One electron on the bare nuclei of C₆H₆O (SMILES C=Cc1ccco1)

The 13 nuclei of C₆H₆O are fixed by this idealized Z-matrix, in bohr and degrees:
C1
C2 C1 2.55
C3 C2 2.7 C1 121
C4 C3 2.65 C2 128 C1 180
C5 C4 2.65 C3 108 C2 180
C6 C5 2.6 C4 106 C3 0
O7 C6 2.55 C5 110 C4 0
H8 C1 2.05 C2 122 C3 0
H9 C1 2.05 C2 121 C3 180
H10 C2 2.05 C1 120 H8 180
H11 C4 2.05 C3 125 C2 0
H12 C5 2.05 C4 128 C3 180
H13 C6 2.05 C5 134 C4 180
One nonrelativistic electron in ℝ³ has H = −½Δ − Σ Zᵢ/rᵢ in atomic units. We enclose the deepest levels of this ion, C₆H₆O⁴⁹⁺.

Bounds are rounded outwards (lower ones down, upper ones up). Percentages come from the printed numbers.

Near a nucleus Z, the other 12 attract by Φ + U₁ + U₂ + …, where the multipole Uₗ has the angular mean square (Mₗrˡ)²/(2l+1), so M₁ is the field. Its 1s level should be near e = −Z²/2 − Φ. Distances are shown rounded, but all sums use them unrounded.
C1: Φ = 6/2.55 + 6/4.57 + 6/7.08 + 6/8.80 + 6/7.99 + 8/5.50 + 2×1/2.05 + 1/3.99 + 1/8.02 + 1/10.8 + 1/9.36 ≈ 8.949, so e ≈ −26.949. The fields, 0.92 from C2, 0.29 from C3, 0.26 from O7, 0.24 from H8 and 8 more, combine to M₁ = 1.47; M₂ = 0.466 and M₃ = 0.206.
C2: Φ = 6/2.55 + 6/2.7 + 6/4.81 + 6/6.92 + 6/6.79 + 8/4.69 + 1/4.03 + 1/4.01 + 1/2.05 + 1/5.51 + 1/8.86 + 1/8.53 ≈ 10.675, so e ≈ −28.675. The fields, 0.92 from C1, 0.82 from C3, 0.36 from O7, 0.26 from C4 and 8 more, combine to M₁ = 1.25; M₂ = 0.554 and M₃ = 0.261.
C3: Φ = 6/4.57 + 6/2.7 + 6/2.65 + 6/4.29 + 6/4.19 + 8/2.59 + 1/5.06 + 1/6.45 + 1/4.11 + 1/4.18 + 1/6.28 + 1/6.07 ≈ 12.885, so e ≈ −30.885. The fields, 1.2 from O7, 0.85 from C4, 0.82 from C2, 0.34 from C6 and 8 more, combine to M₁ = 0.853; M₂ = 0.713 and M₃ = 0.305.
C4: Φ = 6/7.08 + 6/4.81 + 2×6/2.65 + 6/4.19 + 8/4.21 + 1/7.71 + 1/8.80 + 1/5.33 + 1/2.05 + 1/4.23 + 1/6.23 ≈ 11.272, so e ≈ −29.272. The fields, 0.85 from C3, 0.85 from C5, 0.45 from O7, 0.34 from C6 and 8 more, combine to M₁ = 1.70; M₂ = 0.525 and M₃ = 0.229.
C5: Φ = 6/8.80 + 6/6.92 + 6/4.29 + 6/2.65 + 6/2.6 + 8/4.22 + 1/8.88 + 1/10.7 + 1/7.84 + 1/4.21 + 1/2.05 + 1/4.29 ≈ 10.707, so e ≈ −28.707. The fields, 0.89 from C6, 0.85 from C4, 0.45 from O7, 0.33 from C3 and 8 more, combine to M₁ = 1.80; M₂ = 0.515 and M₃ = 0.230.
C6: Φ = 6/7.99 + 6/6.79 + 2×6/4.19 + 6/2.6 + 8/2.55 + 1/7.49 + 1/10.0 + 1/8.28 + 1/6.19 + 1/4.15 + 1/2.05 ≈ 11.188, so e ≈ −29.188. The fields, 1.2 from O7, 0.89 from C5, 0.34 from C3, 0.34 from C4 and 8 more, combine to M₁ = 1.92; M₂ = 0.589 and M₃ = 0.293.
O7: Φ = 6/5.50 + 6/4.69 + 6/2.59 + 6/4.21 + 6/4.22 + 6/2.55 + 1/4.95 + 1/7.55 + 1/6.49 + 1/6.18 + 1/6.19 + 1/3.91 ≈ 10.958, so e ≈ −42.958. The fields, 0.92 from C6, 0.90 from C3, 0.34 from C4, 0.34 from C5 and 8 more, combine to M₁ = 1.75; M₂ = 0.532 and M₃ = 0.226.

Cutting space into disjoint balls and their exterior, with Neumann conditions, lowers every level. For a nucleus alone in a ball of radius d, the slopes of hydrogen's regular s and p solutions at Zd give floors, in units of Z²: O (d = 0.7) has its first two levels above −0.503×64 and −0.181×64; C (d = 0.9) has its first two levels above −0.504×36 and −0.183×36; H (d = 0.6) has no level under −2.557. In O7's ball the others attract by at most Σ Z/(distance − 0.7) ≈ 6/4.80 + 6/3.99 + 6/1.89 + 6/3.51 + 6/3.52 + 6/1.85 + 1/4.25 + 1/6.85 + 1/5.79 + 1/5.48 + 1/5.49 + 1/3.21, which rounds up to 13.9. The exterior's potential is harmonic, so it is lowest on some ball's surface. For each ball, here are that attraction, the floors under its first two levels, and the floor under the potential on its surface.
ball | others | first | second | surface
C1 | 12.1 | −30.3 | −18.7 | −18.8
C2 | 14.7 | −32.9 | −21.3 | −21.4
C3 | 18.2 | −36.4 | −24.8 | −24.9
C4 | 15.5 | −33.7 | −22.1 | −22.2
C5 | 14.8 | −33.0 | −21.4 | −21.5
C6 | 15.7 | −33.9 | −22.3 | −22.4
O7 | 13.9 | −46.1 | −25.5 | −25.4
H11 (the worst H) | 12.9 | −15.5 | – | −14.6
So at most 7 levels lie under ρ = −25.5, set by O7's second level, and the ground energy is at least −46.1, against −1250 for the united atom.

With that count, Temple's lower bound lies about σ²/(−25.5 − e) under the energy of a trial function with variance σ². A plain 1s has σ² ≈ M₁²/Z² + 9M₂²/2Z⁴ + 45M₃²/Z⁶. The factor 1 + Σ Uₗ(1/(lZ²) + r/((l+1)Z)), over l ≤ L, cancels those multipoles and gains about 9M₁²/4Z⁴ + 15M₂²/2Z⁶ + 525M₃²/8Z⁸.
C1: σ² ≈ 1.47²/36 + 0.466²/288 + 0.206²/1037 ≈ 0.061, and with every remainder bounded it is at most 0.062, costing 0.062/1.45 = 0.043. Polarizing gains 0.0038 + 3.5×10⁻⁵ + 1.7×10⁻⁶, and leaves σ² ≤ 0.0014, 0.00021, 0.00015 for L = 1, 2, 3.
C2: σ² ≈ 1.25²/36 + 0.554²/288 + 0.261²/1037 ≈ 0.045, and with every remainder bounded it is at most 0.046, costing 0.046/3.18 = 0.014. Polarizing gains 0.0027 + 4.9×10⁻⁵ + 2.7×10⁻⁶, and leaves σ² ≤ 0.0014, 0.00017, 8.0×10⁻⁵ for L = 1, 2, 3.
C3: σ² ≈ 0.853²/36 + 0.713²/288 + 0.305²/1037 ≈ 0.022, and with every remainder bounded it is at most 0.023, costing 0.023/5.39 = 0.0043. Polarizing gains 0.0013 + 8.2×10⁻⁵ + 3.6×10⁻⁶, and leaves σ² ≤ 0.0021, 0.00014, 3.5×10⁻⁵ for L = 1, 2, 3.
C4: σ² ≈ 1.70²/36 + 0.525²/288 + 0.229²/1037 ≈ 0.081, and with every remainder bounded it is at most 0.082, costing 0.082/3.77 = 0.022. Polarizing gains 0.0050 + 4.4×10⁻⁵ + 2.0×10⁻⁶, and leaves σ² ≤ 0.0016, 0.00029, 0.00023 for L = 1, 2, 3.
C5: σ² ≈ 1.80²/36 + 0.515²/288 + 0.230²/1037 ≈ 0.091, and with every remainder bounded it is at most 0.092, costing 0.092/3.21 = 0.029. Polarizing gains 0.0056 + 4.3×10⁻⁵ + 2.1×10⁻⁶, and leaves σ² ≤ 0.0017, 0.00034, 0.00028 for L = 1, 2, 3.
C6: σ² ≈ 1.92²/36 + 0.589²/288 + 0.293²/1037 ≈ 0.10, and with every remainder bounded it is at most 0.11, costing 0.11/3.69 = 0.030. Polarizing gains 0.0064 + 5.6×10⁻⁵ + 3.4×10⁻⁶, and leaves σ² ≤ 0.0022, 0.00048, 0.00037 for L = 1, 2, 3.
O7: σ² ≈ 1.75²/64 + 0.532²/910 + 0.226²/5825 ≈ 0.048, and with every remainder bounded it is at most 0.049, costing 0.049/17.5 = 0.0028. Polarizing gains 0.0017 + 8.1×10⁻⁶ + 2.0×10⁻⁷, and leaves σ² ≤ 0.00037, 3.3×10⁻⁵, 2.2×10⁻⁵ for L = 1, 2, 3.

Lehmann's method treats the 7 functions together: if (H−λ)(H−ρ) is negative on the span of m of them, m levels lie between λ and ρ. Terms between sites are bounded by Cauchy–Schwarz. This and Ritz's upper bounds take 1.0 s of interval arithmetic. The table has each level's enclosure without polarization, its widths before rounding as L grows, and the best enclosure.
level | near | L=0 | widths at L=1, 2, 3 | best | width/Φ
1 | O7 | [−42.9611, −42.9583] | 2×10⁻⁵, 2×10⁻⁶, 1×10⁻⁶ | [−42.960028, −42.960026] | 2×10⁻⁵%
2 | C3 | [−30.8890, −30.8848] | 0.0004, 3×10⁻⁵, 7×10⁻⁶ | [−30.886202, −30.886194] | 6×10⁻⁵%
3 | C4 | [−29.295, −29.272] | 0.0004, 7×10⁻⁵, 5×10⁻⁵ | [−29.27742, −29.27736] | 0.0005%
4 | C6 | [−29.217, −29.188] | 0.0006, 0.0001, 9×10⁻⁵ | [−29.19499, −29.19489] | 0.0009%
5 | C5 | [−28.737, −28.707] | 0.0005, 0.0001, 8×10⁻⁵ | [−28.71315, −28.71306] | 0.0008%
6 | C2 | [−28.690, −28.675] | 0.0004, 5×10⁻⁵, 2×10⁻⁵ | [−28.67795, −28.67791] | 0.0004%
7 | C1 | [−26.992, −26.949] | 0.0009, 0.0001, 9×10⁻⁵ | [−26.95329, −26.95319] | 0.001%

The C levels spread over at least 3.93, from C3 up to C1. To more digits C6's e is in [−29.1883873, −29.1883872], so level 4 lies between 0.00650 and 0.00661 below it. The balls' −46.1 was 7.3% too low.